Effective mass along ∇x from the ground state's density, in a rectangular lattice with plane group pg

In the infinite continuum, H = −∇² + (∇²√ρ)/√ρ has ground state √ρ, where

ρ = 1 − 0.35 C₁ − 0.35 C₂ − 0.25 C₃
C₁ = cos x
C₂ = sin x sin y
C₃ = sin 2x cos y

The coordinates are the phases of the reciprocal basis vectors, in which ∇² = ∂x² + 1.5∂y². For small k along ∇x the lowest band is φ|k|². Bound φ = m/m*, which is also a mean-field condensate's superfluid fraction at this density.

Bounds are rounded outwards (lower ones down, upper ones up). Percentages come from the printed numbers.

For periodic u, the state √ρ exp(iκ(x + u)) has energy κ²J, where J = ⟨ρ|∇(x + u)|²⟩ is a mean over the cell. The best u is exact to order κ², so φ = min J. Subdividing the cell proves 0.39 ≤ ρ ≤ 1.61, so φ ≥ 0.39. By Cauchy–Schwarz, any conserved current also gives a lower bound. A uniform one gives φ ≥ 1/⟨1/ρ⟩ ≥ 0.88, and straight streamlines (Leggett) the mean of each line's harmonic mean, φ ≥ 0.88. At fixed x, ρ averages to 1 − 0.35 cos x, so the best u(x) gives the harmonic mean of that, φ ≤ 0.937.

Any u has a residual r = ∇·ρ∇(x + u), and correcting it would lower J by exactly ⟨r (−∇·ρ∇)⁻¹ r⟩. Replacing ρ there by its extremes puts the minimum between J − R/0.39 and J − R/1.61, where R = ⟨r (−∇²)⁻¹ r⟩. These 13 waves are needed, with −∇²f = tf:

wave | t | mean square
f₁ = sin x | 1 | 1/2
f₂ = cos x sin y | 2.5 | 1/4
f₃ = cos 2x cos y | 5.5 | 1/4
f₄ = sin y | 1.5 | 1/2
f₅ = cos x cos y | 2.5 | 1/4
f₆ = sin 2x | 4 | 1/2
f₇ = cos 2x sin y | 5.5 | 1/4
f₈ = sin x sin 2y | 7 | 1/4
f₉ = sin 2x cos 2y | 10 | 1/4
f₁₀ = cos 3x cos y | 10.5 | 1/4
f₁₁ = sin 3x sin 2y | 15 | 1/4
f₁₂ = sin 4x | 16 | 1/2
f₁₃ = sin 4x cos 2y | 22 | 1/4

∇x·∇C₁ = −f₁, ∇x·∇C₂ = f₂ and ∇x·∇C₃ = 2 f₃. So u = 0 has r = 0.35 f₁ − 0.35 f₂ − 0.5 f₃ and R = 0.35²×(1/2)/1 + 0.35²×(1/4)/2.5 + 0.5²×(1/4)/5.5 ≈ 0.08486, giving 0.782 ≤ φ ≤ 0.948, which gains nothing from below. Next vary u in f₁, f₂ and f₃.

−∇·(C₁∇f₁) = f₆
−∇·(C₂∇f₁) = −f₇
−∇·(C₃∇f₁) = −(1/2) f₅ − (3/2) f₁₀
−∇·(C₁∇f₂) = (3/4) f₄ + (7/4) f₇
−∇·(C₂∇f₂) = (1/2) f₆ − (5/4) f₉
−∇·(C₃∇f₂) = (1/2) f₈ + (3/2) f₁₁
−∇·(C₁∇f₃) = (7/4) f₅ + (15/4) f₁₀
−∇·(C₂∇f₃) = −(5/4) f₈ + (9/4) f₁₁
−∇·(C₃∇f₃) = 2 f₁₂ + (11/4) f₁₃

With coefficients c₁, c₂ and c₃, J = 1 − 0.35 c₁ + 0.175 c₂ + 0.25 c₃ + 0.5 c₁² + 0.625 c₂² + 1.375 c₃². Near its minimum, u = 0.35 f₁ − 0.14 f₂ − 0.09 f₃ has J ≈ 0.9151 and
r = −0.005 f₃ − 0.03675 f₄ − 0.098875 f₅ + 0.098 f₆ − 0.20825 f₇ + 0.021875 f₈ + 0.06125 f₉ − 0.249375 f₁₀ − 0.123375 f₁₁ − 0.045 f₁₂ − 0.061875 f₁₃.
Then R ≈ 0.00655 (its largest parts being 30% from f₇, 23% from f₁₀ and 18% from f₆), so 0.898 ≤ φ ≤ 0.912. The best u has the symmetry of ∇x·∇ρ, and all such waves up to a cutoff give:

symmetrized waves in u | J ≤ | φ ≥ | φ ≤ | width/(1 − φ) | time
8 with t ≤ 5.5 | 0.9103 | 0.9040 | 0.9088 | 5.2% | 5 ms
19 with t ≤ 14.5 | 0.9083 | 0.9064 | 0.9078 | 1.5% | 1 ms
43 with t ≤ 33 | 0.907414 | 0.907364 | 0.907402 | 0.041% | 1 ms
96 with t ≤ 73.5 | 0.90738977 | 0.90738919 | 0.90738963 | 0.00048% | 6 ms

So 1.10206240 ≤ m*/m ≤ 1.10206295. Second order in ρ − 1 gives 1 − 0.08486, which is provably too high, by about 8.4% of 1 − φ. Along ∇y, φ lies in [0.9756, 0.9757], so that direction is lighter.

Changing the modulation gives:

ρ | second order | certified φ
1 − 0.175 C₁ − 0.175 C₂ − 0.125 C₃ | 0.9788 | [0.9783, 0.9784]
1 − 0.35 C₂ − 0.25 C₃ | 0.9764 | [0.9757, 0.9758]
1 − 0.35 C₁ − 0.25 C₃ | 0.9274 | [0.9222, 0.9223]
1 − 0.35 C₁ − 0.35 C₂ | 0.9265 | [0.9223, 0.9224]